LiHe⁴⁺ at a bond length of 2, lowest δ state: from a local energy fitted at a few configurations to a proof

An electron moves around two fixed nuclei on the z axis: A, of charge 3, at z = −1, and B, of charge 2, at z = 1. Its distances are a from A and b from B. E is the lowest level with angular momentum 2 about the z axis. In atomic units, without the constant Coulomb energy between A and B,
  H = −∇²/2 + V, with V = −3/a − 2/b.
A large variational calculation gives E ≈ −1.166903 (computed), and the continuum for this symmetry starts at 0. The task is to prove a lower bound without a basis set.

The configurations are |a − b| ≤ 2 ≤ a + b. Let c = (a² + b² − 4)/(2ab), the cosine of the angle between the directions to A and B. The lowest state is unique and has no nodes beyond those that its symmetry forces, so it is χ times a function of a and b, where χ = (x + iy)². As ∇²χ = 0, ∇²(χf) = χΔf, where Δf = ∇²f + 2∇χ·∇f/χ. Then
  |∇a|² = 1, |∇b|² = 1, ∇a·∇b = c, Δa = 6/a, Δb = 6/b.

The local energy of φ = χ exp(−S) is
  W = Hφ/φ = V + ΔS/2 − |∇S|²/2.
For any state ψ of this form, integration by parts gives ⟨ψ|H − W|ψ⟩ = ∫|∇ψ − ψ∇φ/φ|²/2 ≥ 0, so E ≥ inf W (Barta's inequality). Here S must be finite inside the region. It may have cusps, but no kink across a surface, which would add a delta function to W. It is easy to choose the coefficients that maximize the lowest W on a sample of configurations, but that proves nothing, since the optimum tends to push W down wherever it is not sampled. So minimize W numerically to find a counterexample, a simple configuration where W is lower, add it to the sample, and optimize again. The coefficients are rounded one at a time, optimizing the rest again. Rounding can lower W a little. The final bound is a round number just below inf W, and its gap to E comes from the printed numbers. Where W can diverge, the constraint is that its leading coefficient is not negative. Limits are for ε → 0⁺.

Take S = αa + βb + γ ln(7 + a − b) + δ(a − b)³ + η ln(50 + a² + b²), for which
  ∂S/∂a = α + 3δ(a − b)² + 2ηa/(50 + a² + b²) + γ/(7 + a − b),
  ∂S/∂b = β − 3δ(a − b)² + 2ηb/(50 + a² + b²) − γ/(7 + a − b),
  ΔS = 6α/a + 18δ(a − b)²/a + 6β/b − 18δ(a − b)²/b + 12δ(a − b) − 12δc(a − b) + 28η/(50 + a² + b²) − 4ηa²/(50 + a² + b²)² − 4ηb²/(50 + a² + b²)² − 8ηabc/(50 + a² + b²)² + 6γ/(a(7 + a − b)) − 6γ/(b(7 + a − b)) − 2γ/(7 + a − b)² + 2γc/(7 + a − b)².
The last three terms of S were picked by scanning about 35 simple ones, with constants sized from the variational wave function. That scan already optimized S over all configurations, and proved E ≥ −1.1693 with
  S = 0.1868a + 1.1384b + 4.6 ln(7 + a − b) − 0.006(a − b)³ + 0.72 ln(50 + a² + b²).
Here the coefficients are found again from a sample, and the known optimum's gap to E sets how finely to round, and when to stop.

Begin with a sample of typical configurations, drawn at random from the variational wave function and moved to the nearest points of a coarse grid:
  a = 3, b = 3 (in the midplane): W = −α²/2 − 7αβ/9 − 2αγ/63 − 8αη/51 − β²/2 + 2βγ/63 − 8βη/51 − 2γ²/441 − 4η²/289 + α + β − 2γ/441 + 111η/578 − 5/3
  a = 1.5, b = 2.5 (on the side of A): W ≈ −2.8 + 2α + 1.2β + 0.12222γ + 0.23172η − (0.70711α + 0.42426β + 0.04714γ + 0.84853δ + 0.072524η)² − (0.56569β − 0.094281γ − 1.6971δ + 0.048349η)²
  a = 2.5, b = 1.5 (on the side of B): W ≈ −2.533 + 1.2α + 2β − 0.1063γ + 0.2317η − (0.7071α + 0.4243β + 0.03536γ + 0.8485δ + 0.08219η)² − (0.5657β − 0.07071γ − 1.697δ + 0.02901η)²
  a = 2, b = 2 (in the midplane): W = −α²/2 − αβ/2 − αγ/14 − 3αη/29 − β²/2 + βγ/14 − 3βη/29 − γ²/98 − 6η²/841 + 3α/2 + 3β/2 − γ/98 + 197η/841 − 5/2
  a = 2.5, b = 3.5 (on the side of A): W ≈ −1.7714 + 1.2α + 0.85714β + 0.052381γ + 0.19031η − (0.70711α + 0.58589β + 0.020203γ + 0.36365δ + 0.11149η)² − (0.3959β − 0.065983γ − 1.1877δ + 0.040457η)²
  a = 5, b = 5 (in the midplane): W ≈ −1 + 0.6α + 0.6β − 0.001633γ + 0.1208η − (0.7071α + 0.6505β + 0.008081γ + 0.1358η)² − (0.2771β − 0.03959γ + 0.02771η)²

Round 1. The best coefficients for the sample are about η = 0.88, δ = −0.063, γ = 4.22, β = 1.0826 and α = 0.2093, and the lowest W in it is then −1.1620. That is above the computed E, so W must be lower somewhere else.
A counterexample is a = ε, b = 2 + ε (at A), where
  εW → 3α + 3γ/5 + 36δ − 3.
With these coefficients that is −2.1, so W → −∞. Add it to the sample.

Round 2. The best coefficients for the sample are about η = 0.855, δ = −0.0084, γ = 4.72, β = 1.1441 and α = 0.1579, and the lowest W in it is then −1.1674.
A counterexample is a = 0.2, b = 2.2 (on the axis, on the side of A), where
  W ≈ −15.9091 + 15α + 1.36364β + 2.72727γ + 163.636δ + 0.251277η − (0.707107α + 0.707107β + 0.0618461η)².
With these coefficients that is −1.2152. Add it to the sample.

Round 3. The best coefficients for the sample are about η = 0.855, δ = −0.0081, γ = 4.73, β = 1.1455 and α = 0.1566, and the lowest W in it is then −1.1674.
A counterexample is a = 0.5, b = 2.2 (on the side of A), where
  W ≈ −6.90909 + 6α + 1.36364β + 0.856824γ + 35.0509δ + 0.250057η − (0.707107α + 0.350339β + 0.0673146γ + 3.09317δ + 0.0408168η)² − (0.614217β − 0.11589γ − 5.32526δ + 0.0490571η)².
With these coefficients that is −1.1887. Add it to the sample.

Round 4. The best coefficients for the sample are about η = 0.854, δ = −0.0075, γ = 4.74, β = 1.1468 and α = 0.1556, and the lowest W in it is then −1.1676.
A counterexample is a = 2, b = 1.3 (on the side of B), where
  W ≈ −3.03846 + 1.5α + 2.30769β − 0.11628γ + 1.64769δ + 0.246632η − (0.707107α + 0.22981β + 0.0619866γ + 0.701627δ + 0.0615179η)² − (0.668721β − 0.0868469γ − 0.98302δ + 0.0312206η)².
With these coefficients that is −1.1738. Add it to the sample.

Round 5. The best coefficients for the sample are about η = 0.81, δ = −0.0059, γ = 4.58, β = 1.129 and α = 0.1832, and the lowest W in it is then −1.1681.
A counterexample is a = 4, b = 4 (in the midplane), where
  W = −α²/2 − 7αβ/8 − αγ/56 − 15αη/82 − β²/2 + βγ/56 − 15βη/82 − γ²/392 − 30η²/1681 + 3α/4 + 3β/4 − γ/392 + 257η/1681 − 5/4.
With these coefficients that is −1.1711. Add it to the sample.

Round 6. The best coefficients for the sample are about η = 0.7, δ = −0.0076, γ = 4.5, β = 1.1263 and α = 0.20263, and the lowest W in it is then −1.1686.
A counterexample is a = 1, b = 2.7 (on the side of A), where
  W ≈ −3.74074 + 3α + 1.11111β + 0.349076γ + 14.28δ + 0.232773η − (0.707107α + 0.561757β + 0.0274245γ + 1.26018δ + 0.076303η)² − (0.429452β − 0.0810287γ − 3.72335δ + 0.0397845η)².
With these coefficients that is −1.1765. Add it to the sample.

Round 7. The best coefficients for the sample are about η = 0.708, δ = −0.0072, γ = 4.54, β = 1.131 and α = 0.1963, and the lowest W in it is then −1.1687.
A counterexample is a = 1.1, b = 2.6 (on the side of A), where
  W ≈ −3.4965 + 2.72727α + 1.15385β + 0.275964γ + 7.86713δ + 0.234398η − (0.707107α + 0.490772β + 0.0393337γ + 1.46026δ + 0.0708582η)² − (0.509061β − 0.0925566γ − 3.43616δ + 0.0456636η)².
With these coefficients that is −1.1711. Add it to the sample.

Round 8. The best coefficients for the sample are about η = 0.71, δ = −0.007, γ = 4.56, β = 1.1335 and α = 0.1935, and the lowest W in it is then −1.1687.
A counterexample is a = 2.3, b = 1.6 (on the side of B), where
  W ≈ −2.5543 + 1.3043α + 1.875β − 0.082154γ + 1.1641δ + 0.23501η − (0.70711α + 0.36989β + 0.043795γ + 0.49571δ + 0.076687η)² − (0.60265β − 0.078266γ − 0.88589δ + 0.033336η)².
With these coefficients that is −1.1702. Add it to the sample.

Round 9. The best coefficients for the sample are about η = 0.69, δ = −0.0061, γ = 4.5, β = 1.1271 and α = 0.2041, and the lowest W in it is then −1.1690.
A counterexample is a = 3.7, b = 3.2 (on the side of B), where
  W ≈ −1.4358 + 0.81081α + 0.9375β − 0.019707γ + 0.38007δ + 0.17332η − (0.70711α + 0.59513β + 0.01493γ + 0.083984δ + 0.1223η)² − (0.38187β − 0.050916γ − 0.2864δ + 0.033058η)².
With these coefficients that is −1.1695. Add it to the sample.

Round 10. The best coefficients for the sample are about η = 0.72, δ = −0.0052, γ = 4.65, β = 1.1446 and α = 0.1806, and the lowest W in it is then −1.1691.
A counterexample is a = 1.6, b = 2.3 (on the side of A), where
  W ≈ −2.74457 + 1.875α + 1.30435β + 0.078564γ − 1.16413δ + 0.235013η − (0.707107α + 0.369886β + 0.0535271γ + 0.495715δ + 0.0685258η)² − (0.602648β − 0.0956584γ − 0.885892δ + 0.0479201η)².
With these coefficients that is −1.1701. Add it to the sample.

Round 11. The best coefficients for the sample are about η = 0.74, δ = −0.0056, γ = 4.59, β = 1.135 and α = 0.18695, and the lowest W in it is then −1.1691.
A counterexample is a = 1.4, b = 2.3 (on the side of A), where
  W ≈ −3.0124 + 2.1429α + 1.3043β + 0.12415γ − 0.63727δ + 0.23813η − (0.70711α + 0.35685β + 0.05742γ + 0.85113δ + 0.063256η)² − (0.61046β − 0.10008γ − 1.4834δ + 0.04905η)².
With these coefficients that is −1.1694. Add it to the sample.

Round 12. The best coefficients for the sample are about η = 0.75, δ = −0.006, γ = 4.55, β = 1.1287 and α = 0.1916, and the lowest W in it is then −1.1692.
A counterexample is a = 2.3, b = 1.4 (on the side of B), where
  W ≈ −2.7329 + 1.3043α + 2.1429β − 0.11408γ + 0.63727δ + 0.23813η − (0.70711α + 0.35685β + 0.044337γ + 0.85113δ + 0.074268η)² − (0.61046β − 0.077273γ − 1.4834δ + 0.029857η)².
With these coefficients that is −1.1696. Add it to the sample.

Round 13. The best coefficients for the sample are about η = 0.71, δ = −0.0057, γ = 4.6, β = 1.139 and α = 0.18806, and the lowest W in it is then −1.1692.
No configuration is much lower now. With S = 0.18806a + 1.139b + 4.6 ln(7 + a − b) − 0.0057(a − b)³ + 0.71 ln(50 + a² + b²), the inequality W ≥ −1.1694, with its denominators cleared, was verified rigorously for all configurations by Bernstein subdivision. That proves E ≥ −1.1694, which leaves a gap of 0.0025 to the computed E. This bound is worse than the −1.1693 that the scan had already proved. Without rounding, the lowest W in the sample could reach −1.1691 (computed). So no coefficients can give more than about that, and the rest of the gap needs more terms.